Exactly solvable pieces for the spin-5/2 Heisenberg model on the star lattice, J = (1, 1/4)

Spins 5/2 sit on the infinite star lattice (3.12²). Its 2D cell has six sites (A1 to A6), and A6(0,−1) is A6 shifted by (0,−1) cells. Each cell's nine bonds form two symmetry classes:
class 1, J₁ = 1: A1–A2, A1–A3, A2–A3, A4–A5, A4–A6, A5–A6 (making triangles)
class 2, J₂ = 1/4: A1–A6(0,−1), A2–A4, A3–A5(−1,0) (making dimers)
H = Σ J Sᵢ·Sⱼ counts each bond once, with ħ = 1. Bound the ground-state energy per site, e.

Decimal bounds are rounded outwards (lower ones down, upper ones up). Gaps and percentages come from the printed numbers.

Let cₖ be the mean of ⟨S·S⟩ over class k. The classes have 1 and 1/2 bonds per site, so e = c₁ + (1/8)c₂. An operator inequality on a small piece, averaged over its symmetry copies, constrains c₁ and c₂ in any state. Minimizing e under such constraints gives a lower bound. A piece's sites are numbered as listed, and a sum of spins shares its letter with its quantum number.

Single bonds allow −35/4 ≤ c₁, c₂ ≤ 25/4, so e ≥ −315/32, with the optimum c = (−35/4, −35/4).

Stars.
(a) On the two-arm star {A1, A2, A3}, K = S₂+S₃ and T = S₁+K give S₁·K = (1/2)T(T+1) − (1/2)K(K+1) − 35/8, with minimum −15 at (K, T) = (5, 5/2) (next −25/2 at (4, 3/2), then −23/2 at (5, 7/2)). Its two bonds of class 1 give 2c₁ ≥ −15, which the last optimum's −35/2 violates.
(b) On the three-arm star {A1, A2, A3, A6(0,−1)}, K = S₂+S₃+S₄ and T = S₁+K give S₁·K = (1/2)T(T+1) − (1/2)K(K+1) − 35/8, with minimum −85/4 at (K, T) = (15/2, 5) (next −75/4 at (13/2, 4), then −65/4 at (11/2, 3)). Its bonds 1–2, 1–3 (class 1) and 1–4 (class 2) give 2c₁ + c₂ ≥ −85/4, which the last optimum's −105/4 violates.
By (a) and (b), e = (3/8)(2c₁) + (1/8)(2c₁ + c₂) ≥ −45/8 − 85/32 = −265/32, now at c = (−15/2, −25/4).

Simplices.
(c) On the triangle {A1, A2, A3}, T = S₁+S₂+S₃ gives S₁·S₂ + S₁·S₃ + S₂·S₃ = (1/2)T(T+1) − 105/8, with minimum −51/4 at T = 1/2 (next −45/4 at 3/2, then −35/4 at 5/2). Its three bonds of class 1 give 3c₁ ≥ −51/4, which the last optimum's −45/2 violates.
By c₂ ≥ −35/4 and (c), e = (1/8)c₂ + (1/3)(3c₁) ≥ −35/32 − 17/4 = −171/32, now at c = (−17/4, −35/4).

Pieces with weighted inner bonds.
(d) On the tailed triangle {A1, A6(0,−1), A2, A3}, K = S₃+S₄, L = S₂+K and T = S₁+L give 6S₁·L + 5S₃·S₄ = 3T(T+1) − 3L(L+1) + (5/2)K(K+1) − 70, with minimum −445/4 at (K, L, T) = (2, 9/2, 2) and (3, 11/2, 3) (next −425/4 at (1, 7/2, 1) and (4, 13/2, 4)). Its bonds 1–3, 1–4, 3–4 (class 1) and 1–2 (class 2), counted with their weights, give 17c₁ + 6c₂ ≥ −445/4, which the last optimum's −499/4 violates.
By (c) and (d), e = (31/144)(3c₁) + (1/48)(17c₁ + 6c₂) ≥ −527/192 − 445/192 = −81/16, now at c = (−17/4, −13/2).

Trial states give upper bounds.
Point the spins in a plane, with A1 at 0°, A2 at 120°, A3 at 240°, A4 at 300°, A5 at 60°, A6 at 180° in every cell. Then c₁ = (25/4)cos 120° and c₂ = (25/4)cos 180°, so e ≤ −125/32 = −3.90625.
Or isolate the triangles {A1, A2, A3} and {A4, A5, A6}, repeated in every cell. Rotation-averaged ground states make all other bonds vanish. On {A1, A2, A3}, the levels are those of (c). So e ≤ (−2 × 51/4)/6 = −17/4 = −4.25.

Each row keeps the pieces above it, except in the last column. Gaps run from the exact fractions above to the −17/4 of the product of pieces, relative to its magnitude.
pieces added | inequalities kept for these pieces (the strongest for each left side) | e ≥ | gap | e ≥ from these and single bonds
single bonds | 4 | −9.8438 | 132% | −9.8438
stars | 3 | −8.2813 | 95% | −8.2813
simplices | 1 | −5.3438 | 26% | −5.3438
pieces with weighted inner bonds | 12 | −5.0625 | 19% | −5.2009
The last column also rests on:
  21c₁ ≥ −375/4, from weights 8 (1–2, 1–3) and 5 (2–3) on the triangle {A1, A2, A3}
  for pieces with weighted inner bonds, e = (31/1008)(21c₁) + (1/48)(17c₁ + 6c₂) ≥ −3875/1344 − 445/192 = −1165/224
Of the inequalities kept in all rows together, eleven aren't printed above, as no bound in the table needs them.

So −5.0625 ≤ e ≤ −4.2500. The product of pieces, with c = (−17/4, 0), leaves slack 0 in (c) and 39 in (d). Multiplied by 31/144 and 1/48, that is 0% and 100% of the gap of 13/16. With e ≤ −17/4, single bonds and the lettered inequalities force −4.250 ≤ c₁ ≤ −3.156; c₂ ≤ 0.000.

Varying J₂ alone needs no new inequality. The bound is then a broken line:
J₂ | optimal c | e ≥
0 to 12/17 | (−17/4, −13/2) | −17/4 − (13/4)J₂
12/17 to 2 | (−235/68, −35/4) | −235/68 − (35/8)J₂